Choosing moments to bound the energy of m-terphenyl in the Hubbard model

The molecule is C₁₈H₁₄, with the SMILES c1ccc(-c2cccc(-c3ccccc3)c2)cc1. Its 18 carbons, numbered in that order, have one π orbital each, and the 20 bonds are 1–2–…–15, 17–18, 1–18, 4–17, 5–16, 9–16 and 10–15. The Hamiltonian is H = −Σ tᵢⱼhᵢⱼ + U Σ nᵢ↑nᵢ↓, where hᵢⱼ = Σσ (c†ᵢσ cⱼσ + h.c.) hops along a bond. The hopping tᵢⱼ is 0.9 on 4–5 and 9–10, and 1 on the other bonds, with U = 2.

E₀ is the lowest energy of this finite lattice model with 18 π electrons. Which of 10 families of constraints raise a lower bound on it most cheaply?

Bounds are rounded outwards (lower ones down, upper ones up), and in the table of candidates, shares between 1.5% and 2% are rounded down. Unless stated otherwise, gaps and percentages come from the printed numbers.

The Hückel levels are ±2.311, ±2.106, ±1.857, ±1.378, ±1.184, ±1 (twice), ±0.787 and ±0.689, so 18 free electrons close a shell below a gap of 1.378, at a total of −24.62. With the interaction, the best determinant found gives E₀ ≤ −15.6247, and a matrix-product state of bond dimension 200 gives E₀ ≤ −16.8077. Their difference, 1.1830, serves as the correlation energy.

A ground state makes the matrix ⟨A†B⟩ positive semidefinite for A, B in any list of operators, and has ⟨A†(Σnᵢ − 18)⟩ = 0, so the least ⟨H⟩ under these conditions is a lower bound. The first list has 1, cᵢσ, nᵢ, nᵢ↑nᵢ↓, cᵢ↑cᵢ↓, the spins Sᵢ and their adjoints. Averaging over spin rotations, particle–hole conjugation and the eight permutations of the atoms that preserve H leaves 242 unknown moments, and the bound is −24.6248, which up to rounding is no better than dropping the interaction. No state has the optimal moments found. They make atom 5 empty, single and double with probabilities p₀ = 0.000, p₁ = 1.000 and p₂ = 0.000, for which Cauchy–Schwarz limits √(⟨h₄₅⟩² + ⟨h₅₆⟩² + ⟨h₅,₁₆⟩²) to √(8p₁)(√p₀ + √p₂) = 0.00, yet they have √(0.673² + 1.245² + 1.269²) = 1.90.

At atom 4 the equations of motion are
  [c₄↑, H] = −c₃↑ − 0.9c₅↑ − c₁₇↑ + 2n₄↓c₄↑,
  [n₄↓c₄↑, H] = 2n₄↓c₄↑ − (n₄↓c₃↑ − S⁻₄c₃↓ + c†₃↓c₄↑c₄↓) − 0.9(n₄↓c₅↑ − S⁻₄c₅↓ + c†₅↓c₄↑c₄↓) − (n₄↓c₁₇↑ − S⁻₄c₁₇↓ + c†₁₇↓c₄↑c₄↓).
They suggest some of these 10 candidates, each taken together with adjoints, spin-rotated images and i ↔ j:
- Hubbard operators: nᵢ↓cᵢ↑ on the 18 atoms
- hops: Σσ c†ᵢσ cⱼσ on the 20 bonds
- spin-flip hops: c†ᵢ↑cⱼ↓ on the 20 bonds
- spin-dressed electrons: Sᶻᵢcⱼ↑ + S⁻ᵢcⱼ↓ on the 20 bonds
- pair-dressed holes: c†ⱼ↓cᵢ↑cᵢ↓ on the 20 bonds
- assisted hops: Σσ (nᵢ,−σ − ½)c†ᵢσ cⱼσ on the 20 bonds
- spin-dressed Hubbard operators: Sᶻᵢ(nⱼ↓ − ½)cⱼ↑ + S⁻ᵢ(nⱼ↑ − ½)cⱼ↓ on the 20 bonds
- distant spin dressings: Sᶻᵢcₖ↑ + S⁻ᵢcₖ↓ on the 26 pairs i, k two bonds apart
- three-site operators: the spin-½ parts of c†cc, one factor per atom, on the 26 connected triples
- four-site density matrices: ρ ⪰ 0 on the 38 connected sets of four

Each round tries every candidate left. The table gives the share of the remaining gap that it closes, and in brackets the moments that it adds. Of those that close at least 2% and a third of the round's largest share, the best per added moment is kept. A row ends when its family is kept, and too large means over 3500 moments. Nothing tried in round 5 reaches 2%, so we stop there. Figures for sets whose bounds aren't printed use unrounded values.

candidate | round 1 | round 2 | round 3 | round 4 | round 5
Hubbard operators | 92% (70)
hops | 39% (200) | 0% (200) | 0% (200) | 0% (200) | 0% (182)
spin-flip hops | 0% (110) | 0% (110) | 1% (110) | 3% (110) | 1% (110)
spin-dressed electrons | 0% (190) | 55% (273)
pair-dressed holes | 45% (176) | 10% (266) | 1% (448) | 2% (612) | 1.6% (808)
assisted hops | 38% (589) | 0% (582) | 0% (582) | 1% (564) | 0% (564)
spin-dressed Hubbard operators | 0% (208) | 26% (273) | 23% (430)
distant spin dressings | 0% (276) | 20% (392) | 33% (632) | 57% (846)
three-site operators | 0% (1576) | 16% (1888) | 38% (2560) | too large | too large
four-site density matrices | too large | too large | too large | too large | too large

round | added | moments | largest block | seconds for the kept set | E₀ ≥ | gap/correlation energy
1 | Hubbard operators | 312 | 16 | 0.1 | −17.4468 | 54%
2 | spin-dressed electrons | 585 | 30 | 0.3 | −17.0926 | 24%
3 | spin-dressed Hubbard operators | 1015 | 44 | 1.2 | −17.0284 | 19%
4 | distant spin dressings | 1861 | 62 | 4.7 | −16.9027 | 8.0%

The spin-dressed electrons work together with the Hubbard operators: they raise the bound by under 0.001 in round 1, but by 0.3542 in round 2. Once the Hubbard operators are in, the gain from pair-dressed holes falls from 3.545 to 0.063. Leaving one family out of the final set multiplies its gap by 73 (Hubbard operators), 1.92 (spin-dressed electrons), 2.0 (spin-dressed Hubbard operators) and 2.3 (distant spin dressings).

Here are some uncertified moments of the optima found, beside the symmetry-averaged trial state's. Spin correlations are left out where the energy needn't fix them yet.

moment | round 1 | round 2 | round 4 | trial state
⟨n₁↑n₁↓⟩ | 0.152 | 0.168 | 0.176 | 0.181
⟨n₂↑n₂↓⟩ | 0.156 | 0.170 | 0.177 | 0.181
⟨n₃↑n₃↓⟩ | 0.150 | 0.167 | 0.176 | 0.181
⟨n₄↑n₄↓⟩ | 0.162 | 0.179 | 0.188 | 0.191
⟨n₅↑n₅↓⟩ | 0.163 | 0.180 | 0.187 | 0.191
⟨n₆↑n₆↓⟩ | 0.148 | 0.165 | 0.174 | 0.181
⟨n₇↑n₇↓⟩ | 0.156 | 0.170 | 0.177 | 0.182
⟨h₁₂⟩ | 1.231 | 1.242 | 1.248 | 1.254
⟨h₂₃⟩ | 1.262 | 1.271 | 1.275 | 1.276
⟨h₃₄⟩ | 1.155 | 1.176 | 1.188 | 1.200
⟨h₄₅⟩ | 0.711 | 0.684 | 0.672 | 0.637
⟨h₅₆⟩ | 1.143 | 1.165 | 1.177 | 1.191
⟨h₅,₁₆⟩ | 1.172 | 1.191 | 1.201 | 1.212
⟨h₆₇⟩ | 1.250 | 1.259 | 1.262 | 1.268
⟨S₁·S₂⟩ | – | −0.260 | −0.246 | −0.236
⟨S₂·S₃⟩ | – | −0.269 | −0.257 | −0.245
⟨S₃·S₄⟩ | – | −0.234 | −0.218 | −0.212
⟨S₄·S₅⟩ | – | −0.106 | −0.068 | −0.054
⟨S₅·S₆⟩ | – | −0.233 | −0.215 | −0.209
⟨S₅·S₁₆⟩ | – | −0.242 | −0.225 | −0.216

With the multipliers checked in interval arithmetic, the families kept give −16.9027 ≤ E₀ ≤ −16.8077. For other values of U, here is the bracket with the first list and Hubbard operators, and the share of it that one more family closes. Families that would need 1800 moments or more in the original model are left out.

U | 1 | 4 | 8 | 16
E₀ ≤ | −20.417 | −11.458 | −6.403 | −3.314
E₀ ≥ | −20.601 | −13.054 | −8.360 | −4.669
hops | 0% | 0% | 0% | 0%
spin-flip hops | 0% | 0% | 0% | 0%
spin-dressed electrons | 54% | 51% | 51% | 55%
pair-dressed holes | 12% | 7% | 5% | 2%
assisted hops | 0% | 0% | 0% | 0%
spin-dressed Hubbard operators | 24% | 30% | 48% | 58%
distant spin dressings | 21% | 18% | 16% | 10%